Landau levels with both Rashba and Dresselhaus coupling

An electron in the continuum plane has H = ½π² + 0.6(σ_xπ_y − σ_yπ_x) + 0.1(σ_xπ_x − σ_yπ_y) − 0.25σ_z, with π = p + ½(−y, x) for a field B = 1, Pauli matrices σ and ħ = m = e = 1. With n the Landau index, the parity (−1)ⁿσ_z is conserved. Enclose E, the second Landau level of parity +1.

Bounds, including intermediate ones, are rounded outwards (lower ones down, upper ones up). Relative gaps and percentages come from the printed numbers.

The state (n, σ_z) has energy (n + ½) − 0.25σ_z. The Rashba term joins (n, ↑) to (n + 1, ↓), with the squared element 2·1·0.6²(n + 1) = 0.72(n + 1). The Dresselhaus term joins (n, ↓) to (n + 1, ↑), with 0.02(n + 1). The sector is a chain with energies aᵢ and bonds bᵢ from i to i + 1:
i | n, spin | aᵢ | bᵢ²
0 | 0, ↑ | 0.25 | 0.72
1 | 1, ↓ | 1.75 | 0.04
2 | 2, ↑ | 2.25 | 2.16
3 | 3, ↓ | 3.75 | 0.08
4 | 4, ↑ | 4.25 | 3.6
5 | 5, ↓ | 5.75 | 0.12
6 | 6, ↑ | 6.25 | 5.04
7 | 7, ↓ | 7.75 | 0.16

Cutting the chain gives upper bounds. For lower bounds, Cauchy–Schwarz trades each bond b of the tail for shifts −w and −b²/w of its two sites. If the tail then stays above ε, there are at most as many levels below ε as negative pivots dᵢ = aᵢ − ε − bᵢ²/dᵢ₊₁.

Keep 3 sites, with w alternating between 0.91 and 0.04 from b₂ on. Site 3 becomes 3.75 − 0.04 − 2.16/0.91 ≥ 1.33, and site 4 becomes 4.25 − 0.91 − 0.08/0.04 ≥ 1.34. Every two sites these rise by 0.42 and 1.0. At ε = 1.30:
  d₂ = 0.95 − 0.91 ≈ 0.0400
  d₁ = 0.45 − 0.04/0.0400 ≈ −0.550
  d₀ = −1.05 + 0.72/0.550 ≈ 0.26
With one negative pivot, E ≥ 1.30. The plain cut at ε = 2.01 has
  d₂ = 0.24
  d₁ = −0.26 − 0.04/0.240 ≈ −0.4267
  d₀ = −1.76 + 0.72/0.4267 ≈ −0.073
With two negative pivots, E ≤ 2.01.

Keep 6 sites, with w alternating between 0.029 and 0.79 from b₅ on. Site 6 becomes 6.25 − 0.79 − 0.12/0.029 ≥ 1.322068, and site 7 becomes 7.75 − 0.029 − 5.04/0.79 ≥ 1.341253. Every two sites these rise by 0.62 and 0.18. At ε = 1.313577:
  d₅ = 4.436423 − 0.029 ≈ 4.407423
  d₄ = 2.936423 − 3.6/4.407423 ≈ 2.119619
  d₃ = 2.436423 − 0.08/2.119619 ≈ 2.39868037
  d₂ = 0.936423 − 2.16/2.39868037 ≈ 0.03592787
  d₁ = 0.436423 − 0.04/0.03592787 ≈ −0.676919
  d₀ = −1.063577 + 0.72/0.676919 ≈ 0.000066
With one negative pivot, E ≥ 1.313577. The plain cut at ε = 1.313603 has
  d₅ = 4.436397
  d₄ = 2.936397 − 3.6/4.436397 ≈ 2.1249277
  d₃ = 2.436397 − 0.08/2.1249277 ≈ 2.39874866
  d₂ = 0.936397 − 2.16/2.39874866 ≈ 0.035927503
  d₁ = 0.436397 − 0.04/0.035927503 ≈ −0.6769562
  d₀ = −1.063603 + 0.72/0.6769562 ≈ −0.000019
With two negative pivots, E ≤ 1.313603.

In exact arithmetic, with gaps relative to the cyclotron energy 1:
sites | first w | lower | upper | relative gap | seconds
2 | 0.3 | 1.16 | 2.14 | 0.98 | 0.03
3 | 0.91 | 1.30 | 2.01 | 0.71 | 0.04
4 | 0.038 | 1.3135 | 1.3235 | 0.010 | 0.04
5 | 0.82 | 1.3135 | 1.3164 | 0.0029 | 0.03
6 | 0.029 | 1.313577 | 1.313603 | 2.6e-5 | 0.03
8 | 0.026 | 1.313578016 | 1.313578036 | 2.0e-8 | 0.03

The eigenstate's weights on sites 0 to 5 are about 0.0143, 0.0224, 0.6963, 0.2614, 0.0047 and 8.6e-4 (uncertified). They give ⟨σ_z⟩ ≈ 0.431. Second-order perturbation theory from site 1 gives 1.75 + 0.72/1.5 − 0.04/0.5 ≈ 2.150, which is above the best upper bound by 84% of 1.

The first three levels of each parity:
parity | level | lower | upper
+1 | 1 | −0.13621 | −0.13620
+1 | 2 | 1.31357 | 1.31358
+1 | 3 | 2.15752 | 2.15753
−1 | 1 | 0.51322 | 0.51323
−1 | 2 | 0.81257 | 0.81258
−1 | 3 | 2.11298 | 2.11299
The ground level has parity +1, and the first gap lies between 0.64942 and 0.64944, against 0.5 without spin–orbit coupling.